Two qubits with XY exchange, and one mode with tilted coupling

With Pauli matrices X, Y, Z and an untruncated oscillator a, in units of a's quantum,
H = 0.5(X₁X₂ + Y₁Y₂) + a†a + (0.8(X₁ − X₂) + 0.4(Z₁ − Z₂))(a + a†).
Bound the ground energy E from below, by sums of squares and by constraints on the ground state's moments.

Bounds are rounded outwards (lower ones down, upper ones up). Gaps and percentages come from the printed numbers, unless stated otherwise.

H is real and commutes with Y₁Y₂(−1)^(a†a) and the relabelling (2 → 1, 1 → 2, a → −a). A Ritz state with up to 20 quanta gives E ≤ −3.64173, which is S ≈ 2.64 below the uncoupled level at −1.000. Dropping the square A†A with A = 0.8(X₁ − X₂) + 0.4(Z₁ − Z₂) + a leaves −1.6 + 1.78X₁X₂ + 0.64(X₁Z₂ + Z₁X₂) + 0.5Y₁Y₂ + 0.32Z₁Z₂, so E ≥ −4.2000, a gap of 0.21 S.

Any other squares A†A may be dropped too, if what remains acts on the qubits alone. Letting A combine a, a† and qubit operators of the same symmetry gives −3.7755, closing 76% of that gap. Further terms in A, the best pair first, with the runners-up in brackets:
Y₁Y₂a and Y₁Y₂a†: −3.6827, 93% closed (in their place, the pair with Z₁Z₂a would reach about −3.6941 and that with X₁X₂a −3.7575).

Rounded, such a certificate is H = R + Σ Qᵢⱼvᵢ†vⱼ, with Q positive semidefinite and given by its lower triangle:
v = (X₁ − X₂, Z₁ − Z₂, i(X₁Y₂ − Y₁X₂), i(Y₁Z₂ − Z₁Y₂), a, a†, Y₁Y₂a, Y₁Y₂a†),
Q = [0.345; 0.112, 0.202; 0.008, −0.149, 0.202; −0.071, 0.008, 0.112, 0.345; 0.385, 0.181, −0.019, −0.015, 0.481; 0.015, 0.019, −0.019, −0.015, 0, 0.019; −0.015, −0.019, 0.181, 0.385, 0.019, 0, 0.481; −0.015, −0.019, 0.019, 0.015, 0, −0.019, 0, 0.019].
Expanding reproduces H's terms with oscillators, here up to adjoints and relabelling:
X₁a: 0.385 + 0.015 + 0.385 + 0.015 = 0.8
Z₁a: 0.181 + 0.019 + 0.181 + 0.019 = 0.4
a†a: 0.481 + 0.019 + 0.481 + 0.019 = 1
iX₁Y₂a: 0.019 − 0.019 + 0.019 − 0.019 = 0
iY₁Z₂a: 0.015 − 0.015 + 0.015 − 0.015 = 0
Y₁Y₂a†a: 2·0.019 − 2·0.019 = 0
What remains is R = −2.226 + 1.284X₁X₂ + 0.416(X₁Z₂ + Z₁X₂) − 0.342Y₁Y₂ + 0.524Z₁Z₂, whose lowest eigenvalue gives E ≥ −3.695. This short version closes 90% of the first gap.

Allowing every A that is linear in the oscillator is the same as minimizing ⟨H⟩ over moments of degree 2 with all ⟨A†A⟩ ≥ 0, and gives −3.6827. An eigenstate also has ⟨[H, O]⟩ = 0, which that optimum violates. Of the most violated cases, these four gain most, with shares from unrounded bounds:
[H, X₁a] = −0.8 + 0.4iY₁ + 0.8X₁X₂ + 0.4X₁Z₂ − X₁a − iZ₁Y₂a + 0.8i(Y₁a² + Y₁a†a) has the mean 0.11. Imposed alone, it closes 23% of what is left.
[H, Z₁a] = −0.4 − 0.8iY₁ + 0.8Z₁X₂ + 0.4Z₁Z₂ − Z₁a + i(X₁Y₂a − Y₁X₂a) − 1.6i(Y₁a² + Y₁a†a) has the mean 0.049. Imposed alone, it closes 2.2% of what is left.
[H, iY₁Z₂a] = 0.4iY₁ + 0.4X₁Z₂ − 0.8(Y₁Y₂ + Z₁Z₂) − X₂a − iY₁Z₂a + 0.8(X₁Z₂a² + X₁Z₂a†a) − 1.6(Y₁Y₂a² + Y₁Y₂a†a + Z₁Z₂a² + Z₁Z₂a†a) has the mean 0.11. Imposed alone, it closes under 1% of what is left.
[H, iX₁Y₂a] = −0.8iY₂ − 0.4(X₁X₂ + Y₁Y₂) + 0.8X₁Z₂ + Z₁a − Z₂a − iX₁Y₂a − 0.8(X₁X₂a² + X₁X₂a†a + Y₁Y₂a² + Y₁Y₂a†a) + 1.6(X₁Z₂a² + X₁Z₂a†a) has the mean 0.049. Imposed alone, it closes under 1% of what is left.
A ground state has ⟨O†[H, O]⟩ ≥ 0 as well, since O cannot lower its energy. One case limits the fourth moment:
O = a²: ⟨1.6(X₁a†²a − X₂a†²a) + 0.8(Z₁a†²a − Z₂a†²a) + 2a†²a²⟩ ≤ 0.

In the table O runs over the products whose commutator fits the degree, and ⟨Oᵢ†[H, Oⱼ]⟩ is a positive matrix.
constraints | moments | lower bound | gap/S | time
degree 2: squares | 19 | −3.6827 | 0.016 | 8 ms
and [H, O] | 19 | −3.6490 | 0.0028 | 10 ms
and O†[H, O] | 19 | −3.6490 | 0.0028 | 20 ms
degree 4: squares alone | 44 | −3.6827 | 0.016 | 30 ms
and O†[H, O] for O = a² | 44 | −3.6492 | 0.0028 | 20 ms
and [H, O] | 44 | −3.6440 | 8.6e-4 | 20 ms
and O†[H, O] | 44 | −3.64200* | 1.0e-4 | 60 ms
*Proved, but the solver was too inaccurate to tell whether these constraints give more.
Squares of degree 4 alone gain nothing, as their quartic terms cannot cancel. The solver's residuals are bounded with the ground state's ‖aᵏψ‖ ≤ 2.4ᵏ, which follows from taking those powers for O. Maximizing ⟨H⟩ under the last row's constraints gives E ≤ −3.6403 with no trial state.

With ⟨H⟩ held below the Ritz bound, the sixth row encloses these moments of the equal mixture of ground states:
moment | first row's optimum (uncertified) | proved
⟨X₁X₂⟩ | −0.865 | [−0.860, −0.857]
⟨Y₁Y₂⟩ | −0.168 | [−0.12, −0.10]
⟨X₁a⟩ | −1.599 | [−1.62, −1.59]
⟨Z₁a⟩ | −0.704 | [−0.707, −0.697]
⟨a²⟩ | 3.122 | [3.11, 3.16]
⟨a†a⟩ | 3.077 | [3.07, 3.15]